An electron in a layer with an electric field and a magnetic field: hypervirial bounds

In effective atomic units, H = −½ d²/dz² + ½z + 2z² acts in the 1D continuum region 0 < z < 2, with ψ = 0 on both walls. The electric force is 0.5, towards the left wall. A magnetic field B = 2 lies in the plane of the walls, and the momentum along them centres its parabola at z = 0. Use moments of the density to locate E, the lowest level, and its force on the wall at z = R = 2, meaning −∂E/∂R at fixed potential.

Bounds, including intermediate ones, are rounded outwards (lower ones down, upper ones up), and the e at which the search starts is rounded down. Gaps come from the printed numbers.

With z = 2x and e = 8E, u = ψ obeys −u″ + Qu = eu, where Q = 8x + 64x². Let ∫u² dx = 1 and w = u′(1)². For g(0) = 0, the commutator with g∂ + ∂g gives ⟨Dg⟩ = g(1)w, where Dg = ½g‴ + 2(e − Q)g′ − Q′g. So
  g = x: w = 2e − 24⟨x⟩ − 256⟨x²⟩
  g = x²: w = 4e⟨x⟩ − 40⟨x²⟩ − 384⟨x³⟩
  g = x³: w = 6e⟨x²⟩ + 3 − 56⟨x³⟩ − 512⟨x⁴⟩
  g = x⁴: w = 8e⟨x³⟩ + 12⟨x⟩ − 72⟨x⁴⟩ − 640⟨x⁵⟩
  g = x⁵: w = 10e⟨x⁴⟩ + 30⟨x²⟩ − 88⟨x⁵⟩ − 768⟨x⁶⟩
  g = x⁶: w = 12e⟨x⁵⟩ + 60⟨x³⟩ − 104⟨x⁶⟩ − 896⟨x⁷⟩
  g = x⁷: w = 14e⟨x⁶⟩ + 105⟨x⁴⟩ − 120⟨x⁷⟩ − 1024⟨x⁸⟩
  g = x⁸: w = 16e⟨x⁷⟩ + 168⟨x⁵⟩ − 136⟨x⁸⟩ − 1152⟨x⁹⟩
If Dg > 0 inside and g(1) ≤ 0, the two sides have opposite signs, so no level has that e. Dg is linear in e, so checking two energies excludes all between. The windows below are placed knowing the levels, from local-energy bounds.

Since ½z + 2z² ≥ 0, and the lowest level without it is at least 1.233, E ≥ 1.233. The search therefore starts at e = 9.

g = 2x − 12x² + 20x³ − 11x⁴ has g(1) = −1 and
  Dg = e(4 − 48x + 120x² − 88x³) + 60 − 180x − 32x² + 3488x³ − 9448x⁴ + 7040x⁵.
At e = 9 that is 96 − 612x + 1048x² + 2696x³ − 9448x⁴ + 7040x⁵, which stays above 10 on 0 < x < 1, coming closest near x = 0.62.
At e = 18 that is 132 − 1044x + 2128x² + 1904x³ − 9448x⁴ + 7040x⁵, which stays above 2.2 on 0 < x < 1, coming closest near x = 0.29.
This excludes 9 ≤ e ≤ 18.

g = 4x − 11x² − 48x³ + 186x⁴ − 214x⁵ + 82x⁶ has g(1) = −1 and
  Dg = e(8 − 44x − 288x² + 1488x³ − 2140x⁴ + 984x⁵) − 144 + 2136x − 7004x² + 11832x³ + 11184x⁴ − 100208x⁵ + 155824x⁶ − 73472x⁷.
At e = 18 that is 1344x − 12188x² + 38616x³ − 27336x⁴ − 82496x⁵ + 155824x⁶ − 73472x⁷, which stays above 25x on 0 < x < 1, coming closest near x = 0.59.
At e = 22 that is 32 + 1168x − 13340x² + 44568x³ − 35896x⁴ − 78560x⁵ + 155824x⁶ − 73472x⁷, which stays above 0.77 on 0 < x < 1, coming closest near x = 0.29.
This excludes 18 ≤ e ≤ 22.

g = −x − 86x² + 482x³ − 475x⁴ − 1425x⁵ + 3695x⁶ − 3116x⁷ + 926x⁸ has g(1) = 0 and
  Dg = e(−2 − 344x + 2892x² − 3800x³ − 14250x⁴ + 44340x⁵ − 43624x⁶ + 14816x⁷) + 1446 − 5676x − 39054x² + 227732x³ − 539764x⁴ + 584968x⁵ + 710120x⁶ − 2936800x⁷ + 3064848x⁸ − 1066752x⁹.
At e = 37 that is 1372 − 18404x + 67950x² + 87132x³ − 1067014x⁴ + 2225548x⁵ − 903968x⁶ − 2388608x⁷ + 3064848x⁸ − 1066752x⁹, which stays above 10 on 0 < x < 1, coming closest near x = 0.48.
At e = 44 that is 1358 − 20812x + 88194x² + 60532x³ − 1166764x⁴ + 2535928x⁵ − 1209336x⁶ − 2284896x⁷ + 3064848x⁸ − 1066752x⁹, which stays above 9.1 on 0 < x < 1, coming closest near x = 0.15.
This excludes 37 ≤ e ≤ 44.

Local-energy bounds show that the lowest level is the only one between e = 22 and 37, with the next Δ ≈ 37.3 higher. For each degree of g, linear programs extend chains of excluded windows inwards from those two values until the steps become small, each aimed part of the way to the known level and checked exactly. On what is left, any g with g(1) = 1 puts w between the extremes of Dg.
degree | new windows | e ≥ | e ≤ | gap/Δ | w ≥ | w ≤ | seconds
4 | 0 | 22 | 37 | 0.40 | 0 | 12 | 0.06
6 | 2 | 22 | 37 | 0.40 | 0.0 | 6.4 | 0.1
8 | 10 | 24.9 | 29.5 | 0.12 | 0.0 | 3.3 | 0.2
10 | 11 | 26.9 | 28.0 | 0.029 | 1.37 | 2.36 | 0.3
12 | 14 | 27.262 | 27.326 | 0.0017 | 2.058 | 2.150 | 0.5
14 | 11 | 27.2956 | 27.3015 | 1.6e-4 | 2.1163 | 2.1253 | 0.5
16 | 11 | 27.29838 | 27.29883 | 1.2e-5 | 2.1215 | 2.1227 | 0.7
The best of these give 3.412297 ≤ E ≤ 3.412354, and the force w/(2R³) = w/16 lies between 0.132593 and 0.132669.

The eigenfunction has e ≈ 27.299, ⟨x⟩ ≈ 0.37999 and ⟨x²⟩ ≈ 0.16936 (uncertified), so the first relation reads w ≈ 54.598 − 9.120 − 43.356 ≈ 2.12.